Density-matrix bounds for nitrosoacetylene (HCCNO) as it twists about C2–N, (6e, 5o)

The model geometry is planar Cs, with these bond lengths in Å: C1–C2 1.22; C2–N 1.30; N–O 1.21; C1–H 1.05. Angles: C2–C1–H 180°, N–C2–C1 164°, O–N–C2 128°. Dihedral: O–N–C2–C1 180°. From there the two halves turn rigidly about C2–N, until the dihedral C1–C2–N–O is θ = 0°, 30°, 60°, 90°, 120°, 150° and 180°. At each point H is the Coulomb Hamiltonian of 6 electrons in the 5 natural orbitals of a singlet CASSCF/cc-pVDZ solution, with 11 inner orbitals kept full. This finite model is defined by its integrals in double precision, and its lower bounds say nothing about the continuum.

Orbitals at 180° (main atomic weights):
1: mixed; O 2s 30%, N 2s 28%, O 2p 20%
2: π(C1–C2, C2–N); C2 2p 46%, C1 2p 27%
3: π(N–O); O 2p 52%, N 2p 24%
4: π*(N–O); O 2p 38%, N 2p 37%
5: π*(C1–C2, C2–N); C2 2p 44%, C1 2p 35%

E(θ) is H's lowest singlet eigenvalue, in millihartree (mEh) from −205.441 hartree. The correlation energy will mean its depth below the restricted Hartree–Fock solution of H that is reached from Φ, the closed-shell determinant of these orbitals with most weight in that state. How do the lower bounds hold up along this path, and do MP2 or coupled cluster fall below them?

Energy bounds are rounded outwards (lower ones down, upper ones up), and MP2, CCSD and CCSD(T) energies towards E. The bounds' gaps, and the percentages that follow, come from the printed numbers, and are rounded up where marked ≤.

⟨H⟩ is linear in the one- and two-electron density matrices (the moments), so its minimum under conditions that every state obeys is a lower bound, here certified in interval arithmetic. The minimizing moments are called the optimum. With annihilators a, occupations n = a†a and their total N, ⟨B†B⟩ ≥ 0 for any linear combination B of monomials aa (D), a†a† (Q) or a†a (G). For aaa (T1) or a†aa (T2), the three-electron terms cancel in ⟨B†B + BB†⟩ ≥ 0. The moments are spin-invariant, and obey the sum rules ⟨X(N − 6)⟩ = ⟨XS_z⟩ = 0 for X = 1 or a†a.

Full CI gives the trial state Ψ, which is numerically exact, so the gaps below are the lower bounds' own slack.
θ | natural occupations | weight of Φ | correlation energy | E ≤
0° | 1.99 1.93 1.88 0.12 0.07 | 0.91 | 80.3 | −69.190
30° | 1.99 1.93 1.88 0.12 0.07 | 0.91 | 79.9 | −70.208
60° | 2.00 1.94 1.87 0.14 0.06 | 0.90 | 79.6 | −73.020
90° | 2.00 1.94 1.86 0.15 0.06 | 0.90 | 79.2 | −75.862
120° | 2.00 1.94 1.86 0.15 0.06 | 0.90 | 78.7 | −77.683
150° | 2.00 1.94 1.86 0.15 0.05 | 0.90 | 78.1 | −78.342
180° | 2.00 1.94 1.86 0.15 0.05 | 0.90 | 77.7 | −78.384

Lower bounds, with each gap as a share of the correlation energy:
θ | DQ | DQG | DQG+T1 | DQG+T1+T2
0° | −92.2 (29%) | −69.544 (0.44%) | −69.328 (0.17%) | −69.193 (0.0037%)
30° | −96.4 (33%) | −71.241 (1.3%) | −70.459 (0.31%) | −70.211 (0.0038%)
60° | −102.7 (37%) | −75.47 (3.1%) | −73.227 (0.26%) | −73.022 (≤ 0.0026%)
90° | −105.7 (38%) | −78.52 (3.4%) | −76.046 (0.23%) | −75.864 (≤ 0.0026%)
120° | −107.1 (37%) | −80.35 (3.4%) | −77.851 (0.21%) | −77.684 (≤ 0.0013%)
150° | −107.4 (37%) | −80.93 (3.3%) | −78.500 (0.20%) | −78.343 (≤ 0.0013%)
180° | −107.4 (37%) | −80.91 (3.3%) | −78.539 (0.20%) | −78.386 (≤ 0.0026%)
mean seconds | 0.05 | 0.08 | 0.1 | 0.5

Next is the DQG optimum, uncertified. An eigenvalue is the least value of a condition's mean square over B with coefficients of norm 1 (– if above −10⁻⁵).
θ | DQG gap | largest difference from Ψ's occupations | T1 eigenvalue | T2 eigenvalue | gap closed by T1
0° | 0.354 | 0.0007 | −0.00074 | −0.0012 | 61%
30° | 1.033 | 0.0022 | −0.0033 | −0.0058 | 76%
60° | 2.45 | 0.0037 | −0.0072 | −0.012 | 92%
90° | 2.658 | 0.0045 | −0.0074 | −0.012 | 93%
120° | 2.667 | 0.0047 | −0.0072 | −0.012 | 94%
150° | 2.588 | 0.0048 | −0.0069 | −0.011 | 94%
180° | 2.526 | 0.0048 | −0.0067 | −0.011 | 94%

At 0°, Ψ has the leading weights |22200⟩ 0.907, |22020⟩ 0.055, |20202⟩ 0.033 (digits are occupations of that point's natural orbitals, in order). The DQG optimum violates T2, for example on orbitals 2 [in-plane π(C1–C2)], 4 [π*(N–O)] and 5 [in-plane π*(C1–C2)]. For B = a†₄↓a₅↑a₂↑ (braces are anticommutators), {B†, B} = n₂↑(1−n₄↓)n₅↑ + (1−n₂↑)n₄↓(1−n₅↑) = n₄↓ − n₂↑n₄↓ + n₂↑n₅↑ − n₄↓n₅↑ has the mean 0.0001 in Ψ, but −0.0004 in that optimum. Alone, this inequality, the better of two tried, gives E ≥ −69.504, closing 11% of the gap.

At 120°, where the DQG gap is largest in mEh, Ψ has the leading weights |22200⟩ 0.901, |22020⟩ 0.052, |21111⟩ 0.022. The DQG optimum violates T2, for example on orbitals 2 [π(C1–C2, C2–N)], 4 [π*(N–O)] and 5 [π*(C1–C2, C2–N)]. Take B₁ = a†₂↓a₄↑a₂↑ and B₂ = a†₅↓a₅↑a₄↑.
rounded mean of | Ψ | DQG
{B₁†, B₁} = n₂↑(1−n₂↓)n₄↑ + (1−n₂↑)n₂↓(1−n₄↑) = n₂↓ − n₂↑n₂↓ + n₂↑n₄↑ − n₂↓n₄↑ | 0.0077 | 0.0026
{B₂†, B₂} = n₄↑n₅↑(1−n₅↓) + (1−n₄↑)(1−n₅↑)n₅↓ | 0.0016 | 0.0011
{B₁†, B₂} = −[n₄↑ + (1−n₄↑)]a†₂↑a†₅↓a₅↑a₂↓ = −a†₂↑a†₅↓a₅↑a₂↓ | −0.0031 | −0.0044
In the last column the cross term's size exceeds the Cauchy–Schwarz limit √(0.0026×0.0011) = 0.0017. For B = B₁ + B₂, ⟨B†B + BB†⟩ = 0.0026 + 0.0011 − 2×0.0044 = −0.0051, against 0.0031 in Ψ. Alone, this 2×2 block gives E ≥ −79.95, closing 15% of the gap.

That optimum also violates T1, for example on orbitals 2 [π(C1–C2, C2–N)], 4 [π*(N–O)] and 5 [π*(C1–C2, C2–N)]. Take B₁ = a₅↓a₄↑a₂↑ and B₂ = a₅↑a₄↑a₂↓.
rounded mean of | Ψ | DQG
{B₁†, B₁} = n₂↑n₄↑n₅↓ + (1−n₂↑)(1−n₄↑)(1−n₅↓) = 1 − n₂↑ − n₄↑ − n₅↓ + n₂↑n₄↑ + n₂↑n₅↓ + n₄↑n₅↓ | 0.0083 | 0.0034
{B₂†, B₂} = n₂↓n₄↑n₅↑ + (1−n₂↓)(1−n₄↑)(1−n₅↑) | 0.0017 | 0.0009
{B₁†, B₂} = [n₄↑ + (1−n₄↑)]a†₂↑a†₅↓a₅↑a₂↓ = a†₂↑a†₅↓a₅↑a₂↓ | 0.0031 | 0.0044
In the last column the cross term's size exceeds the Cauchy–Schwarz limit √(0.0034×0.0009) = 0.0017. For B = B₁ − B₂, ⟨B†B + BB†⟩ = 0.0034 + 0.0009 − 2×0.0044 = −0.0045, against 0.0038 in Ψ. Alone, this 2×2 block gives E ≥ −80.07, closing 10% of the gap.

At 180°, Ψ has the leading weights |22200⟩ 0.901, |22020⟩ 0.054, |21111⟩ 0.021. The DQG optimum violates T2, for example on orbitals 2 [π(C1–C2, C2–N)], 4 [π*(N–O)] and 5 [π*(C1–C2, C2–N)]. Take B₁ = a†₂↓a₄↑a₂↑ and B₂ = a†₅↓a₅↑a₄↑.
rounded mean of | Ψ | DQG
{B₁†, B₁} = n₂↑(1−n₂↓)n₄↑ + (1−n₂↑)n₂↓(1−n₄↑) = n₂↓ − n₂↑n₂↓ + n₂↑n₄↑ − n₂↓n₄↑ | 0.0072 | 0.0027
{B₂†, B₂} = n₄↑n₅↑(1−n₅↓) + (1−n₄↑)(1−n₅↑)n₅↓ | 0.0017 | 0.0011
{B₁†, B₂} = −[n₄↑ + (1−n₄↑)]a†₂↑a†₅↓a₅↑a₂↓ = −a†₂↑a†₅↓a₅↑a₂↓ | −0.0032 | −0.0043
In the last column the cross term's size exceeds the Cauchy–Schwarz limit √(0.0027×0.0011) = 0.0017. For B = B₁ + B₂, ⟨B†B + BB†⟩ = 0.0027 + 0.0011 − 2×0.0043 = −0.0048, against 0.0025 in Ψ. Alone, this 2×2 block gives E ≥ −80.49, closing 17% of the gap.

That optimum also violates T1, for example on orbitals 2 [π(C1–C2, C2–N)], 4 [π*(N–O)] and 5 [π*(C1–C2, C2–N)]. Take B₁ = a₅↓a₄↑a₂↑ and B₂ = a₅↑a₄↑a₂↓.
rounded mean of | Ψ | DQG
{B₁†, B₁} = n₂↑n₄↑n₅↓ + (1−n₂↑)(1−n₄↑)(1−n₅↓) = 1 − n₂↑ − n₄↑ − n₅↓ + n₂↑n₄↑ + n₂↑n₅↓ + n₄↑n₅↓ | 0.0079 | 0.0037
{B₂†, B₂} = n₂↓n₄↑n₅↑ + (1−n₂↓)(1−n₄↑)(1−n₅↑) | 0.0018 | 0.0010
{B₁†, B₂} = [n₄↑ + (1−n₄↑)]a†₂↑a†₅↓a₅↑a₂↓ = a†₂↑a†₅↓a₅↑a₂↓ | 0.0032 | 0.0043
In the last column the cross term's size exceeds the Cauchy–Schwarz limit √(0.0037×0.0010) = 0.0019. For B = B₁ − B₂, ⟨B†B + BB†⟩ = 0.0037 + 0.0010 − 2×0.0043 = −0.0039, against 0.0033 in Ψ. Alone, this 2×2 block gives E ≥ −80.65, closing 10% of the gap.

MP2, CCSD (iterated from the CISD amplitudes) and CCSD(T) are floating-point values for the same H, on the restricted Hartree–Fock solution that Φ relaxes to. A value below a lower bound is marked with the first rung that shows it. A ? means that the printed bounds do not decide. Unmarked values lie above E.
θ | HOMO–LUMO gap (hartree) | MP2 | CCSD | CCSD(T)
0° | 0.59 | −34.0 | −69.171 | −69.190 ?
30° | 0.57 | −35.0 | −70.044 | −70.161
60° | 0.52 | −37.7 | −72.79 | −72.995
90° | 0.52 | −40.6 | −75.670 | −75.863 ?
120° | 0.51 | −42.7 | −77.506 | −77.696 < DQG+T1+T2
150° | 0.51 | −43.6 | −78.183 | −78.362 < DQG+T1+T2
180° | 0.50 | −43.9 | −78.234 | −78.408 < DQG+T1+T2
CCSD(T) is below this H's exact energy at 120°, 150° and 180°, at 180° by at least −78.386 − (−78.408) = 0.022 mEh (0.028% of the correlation energy).

One point's lower bound and another's upper bound enclose E(0°) − E(180°), which the trial energies put at 9.194.
conditions | at least | at most | width over that
DQG | −69.544 − (−78.384) = 8.84 | −69.190 − (−80.91) = 11.72 | 31%
DQG+T1 | −69.328 − (−78.384) = 9.056 | −69.190 − (−78.539) = 9.349 | 3.2%
DQG+T1+T2 | −69.193 − (−78.384) = 9.191 | −69.190 − (−78.386) = 9.196 | 0.054%
DQG+T1+T2 proves that 180° is the lowest of these points in this orbital space, whereas DQG+T1 cannot rule out 150°.